Delsarte–Yudin bounds for 40 particles on the sphere S³ with the Coulomb repulsion 1/r

N = 40 classical particles lie on the unit sphere in ℝ⁴, and r is the chord between two. The energy E sums 1/r over all 780 pairs, and E₀ is its minimum.

Bounds are rounded outwards (lower ones down, upper ones up). Gaps come from the printed bounds, and shares of the gap are rounded so that they add up.

With t = x·y = 1 − r²/2, a pair has f(t) = 1/(2 − 2t)^(1/2). The zonal polynomials of S³ are P₁ = t, P₂ = (4t² − 1)/3, P₃ = 2t³ − t, P₄ = (16t⁴ − 12t² + 1)/5, P₅ = (16t⁵ − 16t³ + 3t)/3, P₆ = (64t⁶ − 80t⁴ + 24t² − 1)/7, P₇ = 16t⁷ − 24t⁵ + 10t³ − t, … By the addition theorem, each structure factor S_k = 1 + (1/20) Σ_pairs P_k(t) is a sum of squares. For h = Σ c_k P_k,
E = 800 c₀ − 20 h(1) + Σ_pairs (f − h) + 20 Σ_(k≥1) c_k S_k,
so E₀ ≥ 800 c₀ − 20 h(1) if h ≤ f and c₁, c₂, … ≥ 0.

Where should h touch f? The uniform moments are ⟨t^j⟩ = 0, 1/4, 0, 1/8, 0, 5/64, 0, … If S₁ to S_m vanished, a particle's 39 partners would have Σ t^j = 40⟨t^j⟩ − 1 = −1, 9, −1, 4, −1, 17/8, −1, … up to j = m. Rule m, the Gauss or Radau quadrature for these sums, puts w partners at each root t of a polynomial. As f's derivatives are nonnegative, its Hermite interpolant there is an h ≤ f. Each has c_k ≥ 0, and proves E₀ ≥ 20 Σ w f. The last column is the rule's own 1 + Σ w P_(m+1)(t), which no real configuration can make negative. All entries are calculated from the unrounded t and w.
m | polynomial | t (w) | f(t) | lower bound | S_(m+1)
1 | 39t + 1 | −1/39 (39) | 0.6982 | 544.6 | −12
2 | (t + 1)(19t − 4) | −1 (7.61), 4/19 (31.39) | 0.5000, 0.7958 | 575.7 | −13
3 | 35t² + 3t − 8 | −0.523 (18.8), 0.437 (20.2) | 0.5730, 0.9425 | 596.2 | −5.9
4 | (t + 1)(24t² − 5t − 4) | −1 (2.6), −0.317 (20.8), 0.525 (15.6) | 0.5000, 0.6161, 1.027 | 602.57 | −5.6
5 | 26t³ + 6t² − 11t − 1 | −0.735 (8.69), −0.088 (18.47), 0.593 (11.84) | 0.5368, 0.6778, 1.108 | 606.05 | −2.2
6 | (t + 1)(8t³ − 3t) | −1 (1), −0.612 (10.67), 0 (16.67), 0.612 (10.67) | 0.5000, 0.5569, 0.7071, 1.136 | 606.791 | 0
The rule for m = 7 is the same. Rule 6 has S₈ = 6.7, S₉ = 0, S₁₀ = −0.91, S₁₁ = 0, S₁₂ = 1.9.

For an explicit h of degree 6, round the nodes to −1, −0.6, −0.6, 0, 0, 0.6, 0.6 (doubled where h is tangent). Calculated unrounded and shown to 6 decimals, f's divided differences are
order 0: 0.5, 0.559017, 0.559017, 0.707107, 0.707107, 1.118034, 1.118034
order 1: 0.147542, 0.174693, 0.246816, 0.353553, 0.684879, 1.397542
order 2: 0.067876, 0.120206, 0.177895, 0.552209, 1.187773
order 3: 0.05233, 0.096149, 0.311928, 1.059274
order 4: 0.043819, 0.179816, 0.622788
order 5: 0.084998, 0.369143
order 6: 0.177591
h = 0.5 + 0.147542(t + 1) + 0.067876(t + 1)(t + 0.6) + 0.05233(t + 1)(t + 0.6)² + 0.043819(t + 1)(t + 0.6)²t + 0.084998(t + 1)(t + 0.6)²t² + 0.177591(t + 1)(t + 0.6)²t²(t − 0.6)
= 0.707107 + 0.353553t + 0.243599t² + 0.179036t³ + 0.273437t⁴ + 0.369143t⁵ + 0.177591t⁶
= 0.81606 + 0.558429 P₁ + 0.411428 P₂ + 0.27409 P₃ + 0.15482 P₄ + 0.069214 P₅ + 0.019424 P₆.
Here f − h = (t + 1)(t + 0.6)²t²(t − 0.6)² f⁽⁷⁾(ξ)/5040 ≥ 0, h(1) = 2.30347 and E₀ ≥ 606.77.

Rule 6 violates S₁₀ ≥ 0. Linear programs go further, with h ≤ f proved in interval arithmetic.
degree | k > 6 held at S_k ≈ 0 | nearest shells t (w) with w ≥ 0.01, uncertified | lower bound | next S_k ≤ −0.002 (k ≤ 22) | seconds
10 | 10 | −0.29 (3.24), 0.027 (14.91), 0.615 (10.51) | 606.844 | S₁₁ = −0.62 | 0.07
11 | 9, 10, 11 | −0.15 (6.31), 0.061 (11.44), 0.616 (10.42) | 606.864 | S₁₅ = −0.0087 | 0.06
15 | 9, 10, 11, 15 | −0.149 (6.35), 0.062 (11.4), 0.616 (10.42) | 606.864 | – | 0.07

The best of 1000 numerical descents has, numerically, 18 kinds of site, with t from −1 to 0.698. Its verified energy gives 606.864 ≤ E₀ ≤ 607.306. Random positions average 662.08, so the correlation energy (the amount that the upper bound saves) is 54.77. Relative to the correlation energy, the gap is 114% at degree 1, 58% at 2, 20% at 3, 8.6% at 4, 2.3% at 5, 0.94% at 6, 0.84% at 10, 0.81% at 11 and 0.81% at 15.

Of the remaining gap of 0.442, Σ (f − h) supplies 51.9% (all shares are uncertified, and from unrounded values). Here the trial's pairs are assigned to the relaxed optimum's nearest shell in t:
r | partners, relaxed | partners, trial | share of gap
0.877 | 10.4 | 10.2 | 38.7%
1.370 | 11.4 | 10.8 | 7.0%
1.516 | 6.35 | 7.05 | 0.2%
1.732 | 0.032 | 2.6 | 0.1%
1.805 | 9.84 | 6.9 | 1.2%
1.998 | 0.97 | 1.45 | 4.7%
The S_k supply 48.1%, with 7.4% from those that the next table leaves out. Forbidding P_k at degree 15 adds the last column to the relative gap. A 0 means zero within the solvers' tolerance.
k | c_k | relaxed S_k | trial S_k | share of gap | loss
1 | 0.559 | 0 | 2.4×10⁻⁷ | under 0.1% | 317%
2 | 0.413 | 0 | 0.00047 | 0.9% | 98%
4 | 0.156 | 0 | 0.0034 | 2.4% | 17%
5 | 0.0703 | 0 | 0.027 | 8.5% | 6.9%
6 | 0.0201 | 0 | 0.13 | 12.2% | 1.0%
7 | 0 | 0.38 | 1.1 | 0% | 0
8 | 0 | 5.9 | 4.0 | 0% | 0
9 | 0.00231 | 0 | 0.63 | 6.5% | 0.013%
10 | 0.00425 | 0 | 0.53 | 10.2% | 0.13%

No slack term can exceed the gap, so a ground state has every r ≥ 0.42 (by interval bounds on the last f − h; the trial's least is 0.778) and S₁ ≤ 0.442/(20c₁) ≤ 0.040, or |Σx| ≤ 1.3.